The anatomy of a DQG certificate for the methaniminium ion (H₂CNH₂⁺) with C–H at 1.9 Å, (10e, 10o)

The model geometry is planar C2v, with these bond lengths in Å: C–N 1.28; C–H1, C–H2 1.09; N–H3, N–H4 1.02. Angles: H1–C–N 120°, H3–N–C 122°. From there C–H1 and C–H2 are set to 1.9 Å, the pieces moving rigidly. H is the Coulomb Hamiltonian of 10 electrons in the 10 natural orbitals of a ¹A₁ CASSCF/cc-pVDZ solution, with 3 inner orbitals (3 a₁) kept full. This finite model is defined by its integrals in double precision, and its lower bounds say nothing about the continuum.

Orbitals (C2v labels; main atomic weights):
1 (a₁): σ(N–H); N 2p 35%, H3/H4 1s 32%, N 2s 30%
2 (b₂): σ(N–H); N 2p 65%, H3/H4 1s 31%
3 (b₁): π(C–N); N 2p 69%, C 2p 31%
4 (a₁): σ(C–H); C 2s 42%, C 2p 28%
5 (b₂): σ(C–H); H1/H2 1s 53%, C 2p 46%
6 (a₁): σ*(C–H); H1/H2 1s 71%, C 2s 18%
7 (b₂): σ*(C–H); C 2p 50%, H1/H2 1s 47%
8 (b₁): π*(C–N); C 2p 65%, N 2p 30%
9 (a₁): σ*(N–H); H3/H4 1s 60%, N 2s 18%
10 (b₂): σ*(N–H); H3/H4 1s 60%, N 2p 31%

The determinant Φ with occupations |2222200000⟩ lies at −94.0990 hartree. E is H's lowest singlet eigenvalue, in millihartree (mEh) from there, and −E will be called the correlation energy. Which spin and symmetry blocks of the D, Q and G conditions carry the lower bound, and which squares hold its slack?

Energy bounds are rounded outwards (lower ones down, upper ones up). The gaps and percentages that follow come from the printed numbers, except the channels' shares in Φ and Ψ, which are rounded to add up to 100%.

⟨H⟩ is linear in the one- and two-electron density matrices (the moments), so its minimum under conditions that every state obeys is a lower bound, here certified in interval arithmetic. The minimizing moments are called the optimum. With annihilators a, occupations n = a†a and their total N, ⟨B†B⟩ ≥ 0 for any linear combination B of monomials aa (D), a†a† (Q) or a†a (G). For aaa (T1) or a†aa (T2), the three-electron terms cancel in ⟨B†B + BB†⟩ ≥ 0. T2′ is ⟨B†B + CC†⟩ ≥ 0, where C is of type a†aa and B adds single annihilators to it. The moments are spin-invariant, and obey the sum rules ⟨X(N − 10)⟩ = ⟨XS_z⟩ = 0 for X = 1 or a†a. So the 10 electrons form 15 singlet and 30 triplet pairs, as do the 10 holes. The singlet operators are P(p,q) = (a_p↑a_q↓ + a_q↑a_p↓)/√2, P(p,p) = a_p↑a_p↓ and C(p,q) = (a†_p↑a_q↑ + a†_p↓a_q↓)/√2, and the triplets are represented by R(p,q) = a_p↑a_q↑ and M(p,q) = a†_p↑a_q↓. Each condition thus splits into a singlet and a triplet channel, which are matrices with a row for each operator.

Full CI (5,068 ¹A₁ functions) gives a state Ψ with the leading weights |2222200000⟩ 0.810, |2221111000⟩ 0.055, |2222020000⟩ 0.042, |2202200200⟩ 0.019, |2222002000⟩ 0.018, |2220220000⟩ 0.012 and occupations 1.980, 1.978, 1.938, 1.892, 1.803, 0.187, 0.118, 0.064, 0.021, 0.019. Ψ proves E ≤ −190.489 and is numerically exact, so a lower bound's gap to that is its own slack. DQG gives E ≥ −217.0 in 1.1 s, a gap of 26.511 mEh, or 14% of the correlation energy.

The multipliers found write H − L = Σ w B†B, with L the bound and w ≥ 0 in mEh, up to the sum rules and the spin average. So in Φ the squares add up to −L = 217 mEh. These are the largest, with the leading terms of each normalized B (all such details are uncertified).
block | terms of B that annihilate Φ | its other terms | w | ⟨B†B⟩ in Φ | product
G singlet A₁ | 0.61 C(5,7) − 0.56 C(4,6) − 0.22 C(8,8) + … | 0.20 C(7,5) + 0.20 C(5,5) − 0.19 C(6,4) − 0.13 C(3,3) + 0.09 C(8,3) + … | 592 | 0.086 | 50.9
G singlet A₁ | 0.39 C(1,9) − 0.38 C(3,8) − 0.38 C(2,10) + … | 0.28 C(4,4) + 0.26 C(5,5) − 0.25 C(1,1) − 0.21 C(2,2) − 0.12 C(8,3) + … | 1763 | 0.024 | 42.3
G singlet A₁ | 0.56 C(1,9) − 0.55 C(2,10) + 0.25 C(9,9) + … | 0.22 C(1,1) − 0.19 C(4,4) + 0.17 C(2,2) − 0.14 C(5,5) − 0.07 C(10,2) + … | 1031 | 0.017 | 17.5
G triplet A₁ | 0.71 M(1,9) − 0.64 M(2,10) − 0.16 M(3,8) + … | −0.07 M(9,1) + 0.07 M(10,2) + 0.07 M(8,3) − 0.02 M(7,2) + 0.02 M(7,5) + … | 694 | 0.016 | 11.1
That is 56% of the sum.

In Ψ they add up to the gap, and the bound would be exact if every B annihilated Ψ. These are the largest there.
block | terms of B that annihilate Φ | its other terms | w | ⟨B†B⟩ in Ψ | product
G singlet B₁ | 0.55 C(6,8) + 0.51 C(4,8) − 0.51 C(4,3) + … | 0.08 C(8,4) − 0.06 C(6,3) + 0.01 C(8,1) + … | 120 | 0.015 | 1.80
G singlet A₁ | 0.39 C(1,9) − 0.38 C(3,8) − 0.38 C(2,10) + … | 0.28 C(4,4) + 0.26 C(5,5) − 0.25 C(1,1) − 0.21 C(2,2) − 0.12 C(8,3) + … | 1763 | 0.0010 | 1.76
G singlet A₁ | 0.56 C(1,9) − 0.55 C(2,10) + 0.25 C(9,9) + … | 0.22 C(1,1) − 0.19 C(4,4) + 0.17 C(2,2) − 0.14 C(5,5) − 0.07 C(10,2) + … | 1031 | 0.0014 | 1.44
G singlet A₁ | 0.61 C(5,7) − 0.56 C(4,6) − 0.22 C(8,8) + … | 0.20 C(7,5) + 0.20 C(5,5) − 0.19 C(6,4) − 0.13 C(3,3) + 0.09 C(8,3) + … | 592 | 0.0022 | 1.30
That is 24% of the sum.

Each channel's share of those two sums, over all its squares before rounding, and the bound without it:
channel | rows | in Φ | in Ψ | E ≥ without it | factor on the gap
D singlet | 55 | 10% | 11% | −223.4 | ×1.24
D triplet | 45 | < 1% | 3% | −218.0 | ×1.04
Q singlet | 55 | 6% | 7% | −223.7 | ×1.25
Q triplet | 45 | < 1% | 4% | −218.4 | ×1.05
G singlet | 100 | 64% | 57% | −1929 | ×65.6
G triplet | 100 | 20% | 18% | −232.9 | ×1.60

Without the G singlet, the optimum violates G, for example on orbitals 1 [σ(N–H)], 4 [σ(C–H)] and 10 [σ*(N–H)]. Take B₁ = n₁↑, B₂ = n₄↓ and B₃ = n₁₀↓.
rounded mean of | Ψ | optimum
B₁†B₁ = n₁↑ | 0.990 | 0.516
B₂†B₂ = n₄↓ | 0.946 | 0.502
B₃†B₃ = n₁₀↓ | 0.010 | 0.480
B₁†B₂ = n₁↑n₄↓ | 0.937 | 0.491
B₁†B₃ = n₁↑n₁₀↓ | 0.007 | 0.007
B₂†B₃ = n₄↓n₁₀↓ | 0.009 | 0.498
For B = B₁ − B₂ + B₃, the last column gives ⟨B†B⟩ = 0.516 + 0.502 + 0.480 − 2×0.491 + 2×0.007 − 2×0.498 = −0.466, against 0.068 in Ψ.

Without the G triplet, the optimum violates G, for example on orbitals 4, 5 [σ(C–H)]. Take B₁ = a†₄↑a₄↓ and B₂ = a†₅↑a₅↓.
rounded mean of | Ψ | optimum
B₁†B₁ = (1−n₄↑)n₄↓ = n₄↓ − n₄↑n₄↓ | 0.032 | 0.013
B₂†B₂ = (1−n₅↑)n₅↓ = n₅↓ − n₅↑n₅↓ | 0.031 | 0.011
B₁†B₂ = a†₄↓a₄↑a†₅↑a₅↓ = a†₄↓a†₅↑a₅↓a₄↑ | −0.027 | −0.020
In the last column the cross term's size exceeds the Cauchy–Schwarz limit √(0.013×0.011) = 0.012. For B = B₁ + B₂, ⟨B†B⟩ = 0.013 + 0.011 − 2×0.020 = −0.016, against 0.009 in Ψ.

Without the Q singlet, the optimum violates Q, for example on orbitals 3 [π(C–N)], 4 [σ(C–H)] and 8 [π*(C–N)]. Take B₁ = a†₈↑a†₈↓, B₂ = a†₃↑a†₃↓ and B₃ = a†₄↑a†₄↓.
rounded mean of | Ψ | optimum
B₁†B₁ = (1−n₈↑)(1−n₈↓) = 1 − n₈↑ − n₈↓ + n₈↑n₈↓ | 0.961 | 0.953
B₂†B₂ = (1−n₃↑)(1−n₃↓) = 1 − n₃↑ − n₃↓ + n₃↑n₃↓ | 0.023 | 0.027
B₃†B₃ = (1−n₄↑)(1−n₄↓) = 1 − n₄↑ − n₄↓ + n₄↑n₄↓ | 0.022 | 0.019
B₁†B₂ = a₈↓a₈↑a†₃↑a†₃↓ = a†₃↑a†₃↓a₈↓a₈↑ | −0.148 | −0.161
B₁†B₃ = a₈↓a₈↑a†₄↑a†₄↓ = a†₄↑a†₄↓a₈↓a₈↑ | −0.025 | −0.093
B₂†B₃ = a₃↓a₃↑a†₄↑a†₄↓ = a†₄↑a†₄↓a₃↓a₃↑ | 0.004 | −0.006
For B = B₁ + 4B₂ + 3B₃, the last column gives ⟨B†B⟩ = 0.953 + 16×0.027 + 9×0.019 − 8×0.161 − 6×0.093 − 24×0.006 = −0.434, against 0.289 in Ψ.

Without the D singlet, the optimum violates D, for example on orbitals 5 [σ(C–H)] and 6, 7 [σ*(C–H)]. Take B₁ = a₅↓a₅↑, B₂ = a₆↓a₆↑ and B₃ = a₇↓a₇↑.
rounded mean of | Ψ | optimum
B₁†B₁ = n₅↑n₅↓ | 0.871 | 0.870
B₂†B₂ = n₆↑n₆↓ | 0.062 | 0.052
B₃†B₃ = n₇↑n₇↓ | 0.028 | 0.024
B₁†B₂ = a†₅↑a†₅↓a₆↓a₆↑ | −0.196 | −0.215
B₁†B₃ = a†₅↑a†₅↓a₇↓a₇↑ | −0.134 | −0.162
B₂†B₃ = a†₆↑a†₆↓a₇↓a₇↑ | 0.035 | 0.011
For B = B₁ + 2B₂ + 2B₃, the last column gives ⟨B†B⟩ = 0.870 + 4×0.052 + 4×0.024 − 4×0.215 − 4×0.162 + 8×0.011 = −0.246, against 0.191 in Ψ.

Without the Q triplet, the optimum violates Q, for example on orbitals 3 [π(C–N)] and 8 [π*(C–N)]. For B = a†₃↑a†₈↑, B†B = (1−n₃↑)(1−n₈↑) = 1 − n₃↑ − n₈↑ + n₃↑n₈↑ has the mean 0.002 in Ψ, but −0.003 in that optimum.

Dropping a single symmetry block of G gives these lower bounds, and factors on the gap.
symmetry | rows | singlet | triplet
A₁ | 36 | −1922 (×65.3) | −232.2 (×1.57)
A₂ | 16 | −218.6 (×1.06) | −217.1 (×1.00)
B₁ | 16 | −221.9 (×1.18) | −217.0 (×1.00)
B₂ | 32 | −243.2 (×1.99) | −219.4 (×1.09)

Adding three-index channels to DQG, one at a time:
added | rows | E ≥ | gap closed | seconds
T1 doublet | 330 | −199.24 | 67% | 1.8
T1 quartet | 120 | −212.9 | 15% | 1.2
T2′ doublet | 1010 | −191.552 | 96% | 17
T2′ quartet | 450 | −200.68 | 62% | 3.4
all four | 1910 | −191.547 | 96% | 18